A four-state model of the occupation of π₆ in 2,6-lutidine, bounded by hand

2,6-Lutidine, C₇H₉N, has the SMILES Cc1cccc(C)n1, whose order numbers its heavy atoms. Its heavy atoms are held planar, with these (x, y, z) in Å and their images under x → −x and y → −y: C1 (0, −2.43, −1.02), C2 (0, −1.16, −0.20), C3 (0, −1.20, 1.20), C4 (0, 0, 1.90), N8 (0, 0, −0.88), H on C1 (−0.88, −3.04, −0.81), H on C1 (0, −2.18, −2.09). The other hydrogens lie on the outer bisectors, with C–H = 1.09 Å. π means odd in x. Take the Coulomb Hamiltonian Ĥ of 8 of its 10 valence π electrons (50 electrons in all are frozen) in 8 orbitals: π₂² π₃² π₄² π₅² of Hartree–Fock (RHF) in 6-31G, and the lowest 4 of the 5 virtual π combinations closest to the STO-3G space. A is the occupation of π₆, the number of electrons in that orbital.

Keep only the RHF determinant Φ and the normalized parts π₄² → π₆² of ĤΦ, π₄ π₅ → π₆ π₇ of ĤΦ and π₅² → π₇² of ĤΦ. In that order, rounding defines a finite model. With rows separated by semicolons, the energy above Φ's, in 0.01 Eh, is
H = [0, 9, 10, 8; 9, 68, 0, 0; 10, 0, 75, 0; 8, 0, 0, 62],
and A = 0.1B, with
B = [0, 0, 0, 0; 0, 20, 0, 0; 0, 0, 10, 0; 0, 0, 0, 0].
Enclose ⟨B⟩ in the lowest eigenvector ψ of H, whose eigenvalue is E₀. Bounds are rounded outwards.

The bounds on s² and 2sΔ, and the second proof's energy U, are rounded up before they are used. Widths and the percentage come from the printed numbers.

Without its first row and column, H has Gershgorin discs that start at 68, 75 and 62. By interlacing, its second eigenvalue is at least β = 62. The discs of B give 0 ≤ B ≤ 20. A trial vector with mean energy U and variance σ² is within an angle of ψ whose sine s obeys s² ≤ σ²/(σ² + (β − U)²). If B has mean b and variance Δ² in it, splitting ψ along and across it gives b − 2sΔ − s²(b − 0) ≤ ⟨B⟩ ≤ b + 2sΔ + s²(20 − b).

Φ itself has U = b = 0, σ² = 9² + 10² + 8² = 245 and Δ² = 0. So s² ≤ 245/(245 + 62²) ≈ 0.0600, 2sΔ ≤ 0, and ⟨B⟩ lies in [0.0, 1.2].

First-order perturbation theory gives (1, −9/68, −10/75, −8/62), and 20 times that rounds to v = (20, −3, −3, −3). Then v·v = 427, Hv = (−81, −24, −25, −26) and Bv = (0, −60, −30, 0), so U = −1395/427 ≈ −3.26698, σ² = 8438/427 − U² ≈ 9.0880, b = 270/427 ≈ 0.632 and Δ² = 4500/427 − b² ≈ 10.14. So s² ≤ 9.0880/(9.0880 + 65.267²) ≈ 0.00213, 2sΔ ≤ 0.294, and ⟨B⟩ lies in [0.33, 0.97].

Correcting each entry but the first by its residual over H_ii − U gives (20, −3 + 33.8/71.3, −3 + 34.8/78.3, −3 + 35.8/65.3), and 5 times that rounds to v = (100, −13, −13, −12). Then v·v = 10482, Hv = (−343, 16, 25, 56) and Bv = (0, −260, −130, 0), so U = −35505/10482 ≈ −3.387235, σ² = 121666/10482 − U² ≈ 0.13377, b = 5070/10482 ≈ 0.484 and Δ² = 84500/10482 − b² ≈ 7.827. So s² ≤ 0.13377/(0.13377 + 65.387²) ≈ 3.13×10⁻⁵, 2sΔ ≤ 0.0314, and ⟨B⟩ lies in [0.452, 0.516].

A second proof needs no gap. If H + λB − L is positive, its mean in ψ gives λ⟨B⟩ ≥ L − E₀ ≥ L − U, with U = −3.3872 from the last v. Each L is just under the lowest eigenvalue of H + λB, found numerically, at the best of 12 round λ of each sign. For λ = 0.1 and L = −3.3442 that matrix is [3.3442, 9, 10, 8; 9, 73.3442, 0, 0; 10, 0, 79.3442, 0; 8, 0, 0, 65.3442]. Eliminating from the last row up, exactly but shown rounded, leaves [2.36477, 9, 10; 9, 73.3442, 0; 10, 0, 79.3442], then [1.10444, 9; 9, 73.3442], and finally 1.10444 − 9²/73.3442 ≈ 6×10⁻⁵. All pivots are positive, so ⟨B⟩ ≥ (−3.3442 + 3.3872)/0.1 = 0.43.

For λ = −0.1 and L = −3.4361 that matrix is [3.4361, 9, 10, 8; 9, 69.4361, 0, 0; 10, 0, 77.4361, 0; 8, 0, 0, 65.4361]. Eliminating from the last row up, exactly but shown rounded, leaves [2.45805, 9, 10; 9, 69.4361, 0; 10, 0, 77.4361], then [1.16666, 9; 9, 69.4361], and finally 1.16666 − 9²/69.4361 ≈ 0.0001. All pivots are positive, so ⟨B⟩ ≤ (−3.4361 + 3.3872)/(−0.1) = 0.489.

The two intervals are about equally wide. Together they put ⟨B⟩ in [0.452, 0.489], and this model's ⟨A⟩ in [0.0452, 0.0489]. Diagonalization (uncertified) gives E₀ = −3.3891, a second eigenvalue of 62.7 against β = 62, and ⟨B⟩ = 0.459, of whose size the width is 8.1%. With all ¹A₁ states of these orbitals, ⟨A⟩ would be 0.07; the bounds cover neither the truncation nor the rounding.